Weighted Anderson clusters for the spin-½ Heisenberg J₂–J₃ chain

Each site n ∈ ℤ has a spin Sₙ of length ½ (ħ = 1), and

H = Σₙ [Sₙ·Sₙ₊₂ − 2 Sₙ·Sₙ₊₃].

Bound the ground-state energy per site, e, by sharing each coupling among its copies in a finite cluster, equally and then optimally.

Gaps come from the printed, rounded bounds.

If the translates of K add up to H, then e is at least K's lowest level. All bounds are verified and rounded outwards. On S₁…S₄, equal shares give

K = (1/2) (S₁·S₃ + S₂·S₄) − 2 S₁·S₄.

For total spin 0, with S₁ + S₂ of length 0 or 1, the matrix is [[0, −3√3/4], [−3√3/4, 1/2]]. The sectors of K begin at (1 − 2√7)/4 ≈ −1.073 for total spin 0 (2 multiplets), −0.75 for 1 (3) and −0.25 for 2 (1). So e ≥ −1.073.

On S₁…S₅, equal shares give

K = (1/3) (S₁·S₃ + S₂·S₄ + S₃·S₅) − S₁·S₄ − S₂·S₅.

The sectors of K begin at −(3 + 2√13)/12 ≈ −0.851 for total spin ½ (5 multiplets), −0.692 for 3/2 (4) and −0.25 for 5/2 (1). So e ≥ −0.851.

The lowest multiplet has ⟨S₁·S₃⟩ = −0.39, ⟨S₂·S₄⟩ = −0.53 and ⟨S₃·S₅⟩ = −0.39. To first order, moving part of a positive coupling to a copy with a higher mean raises the level. Optimizing and rounding gives

K = 0.42 S₁·S₃ + 0.16 S₂·S₄ + 0.42 S₃·S₅ − S₁·S₄ − S₂·S₅.

The sectors of K begin at −0.82801 for total spin ½, −0.813 for 3/2 and −0.25 for 5/2. So e ≥ −0.829. This cluster's −0.826 in the table below uses the shares before rounding.

Matrix-product states of bond dimension χ give e ≤ −0.644 (χ = 2), −0.674 (χ = 4), −0.692 (χ = 8), −0.707 (χ = 16), −0.712 (χ = 32) and −0.713 (χ = 48). The table has each cluster's lower bound with equal shares, that level's total spin, and the bound with optimized shares. A gap is the distance to −0.713 as a fraction of |e| ≈ 0.713.

cluster | states | equal shares | total spin | gap | optimized | gap | time
S₁…S₄ | 16 | −1.073 | 0 | 50% | −1.073 | 50% | 0.01 s
S₁…S₅ | 32 | −0.851 | ½ | 19% | −0.826 | 16% | 0.01 s
S₁…S₆ | 64 | −0.816 | 0 | 14% | −0.808 | 13% | 0.02 s
S₁…S₇ | 128 | −0.817 | ½ | 15% | −0.781 | 9.5% | 0.03 s
S₁…S₈ | 256 | −0.799 | 0 | 12% | −0.766 | 7.4% | 0.1 s
S₁…S₉ | 512 | −0.781 | ½ | 9.5% | −0.761 | 6.7% | 0.1 s
S₁…S₁₀ | 1024 | −0.779 | 0 | 9.3% | −0.759 | 6.5% | 0.5 s
S₁…S₁₁ | 2048 | −0.766 | ½ | 7.4% | −0.750 | 5.2% | 1 s
S₁…S₁₂ | 4096 | −0.760 | 0 | 6.6% | −0.744 | 4.3% | 2 s
S₁…S₁₃ | 8192 | −0.758 | ½ | 6.3% | −0.739 | 3.6% | 4 s
S₁…S₁₄ | 16384 | −0.759 | 0 | 6.5% | −0.736 | 3.2% | 8 s

So −0.736 ≤ e ≤ −0.713. The lower bound comes from the row S₁…S₁₄, by a separate certificate that is not printed. Optimized, S₁…S₁₁ already beats the −0.758 of 13 spins with equal shares. On S₁…S₁₁ optimizing gains 0.016. With the rest kept equal, reweighting Sₙ·Sₙ₊₂ alone recovers 88% of the unrounded gain; Sₙ·Sₙ₊₃ alone, 18% (separate gains need not add up).

On S₁…S₁₄, the rounded shares below, listed from left to right, prove e ≥ −0.738. This cluster's −0.736 in the table above uses the shares before rounding. At the optimum, some state of the lowest level gives all copies of a term one mean. The means are uncertified.

term | copies' means at equal shares | new shares | common mean at the optimum | trial state
Sₙ·Sₙ₊₂ | −0.49, −0.43, −0.15, −0.28, −0.35, −0.26, −0.26, −0.35, −0.28, −0.15, −0.43, −0.49 | 0.03, 0.04, 0.08, 0.09, 0.13, 0.13, 0.13, 0.13, 0.09, 0.08, 0.04, 0.03 | −0.291 | −0.276
Sₙ·Sₙ₊₃ | 0.21, 0.21, 0.23, 0.21, 0.22, 0.23, 0.22, 0.21, 0.23, 0.21, 0.21 | −0.08, −0.13, −0.16, −0.23, −0.27, −0.26, −0.27, −0.23, −0.16, −0.13, −0.08 | 0.222 | 0.219

Periodic rings have the uncertified energies per site −0.6832 for 14 sites (above [−0.736, −0.713]), −0.6941 for 15 (above) and −0.7329 for 16 (inside).

With coupling J on Sₙ·Sₙ₊₃, the cluster S₁…S₅ has these rounded best shares. The upper bounds use χ ≤ 16.

J | equal-share bound | shares of Sₙ·Sₙ₊₂ | Sₙ·Sₙ₊₃ | e ≥ | e ≤
−0.5 | −0.60601 | 0.46, 0.08, 0.46 | −0.25, −0.25 | −0.548 | −0.458
−1 | −2/3 | 0.45, 0.1, 0.45 | −0.5, −0.5 | −0.625 | −0.513
−3 | −1.071 | 0.42, 0.16, 0.42 | −1.5, −1.5 | −1.055 | −0.926
−4 | −1.305 | 0.415, 0.17, 0.415 | −2, −2 | −1.292 | −1.168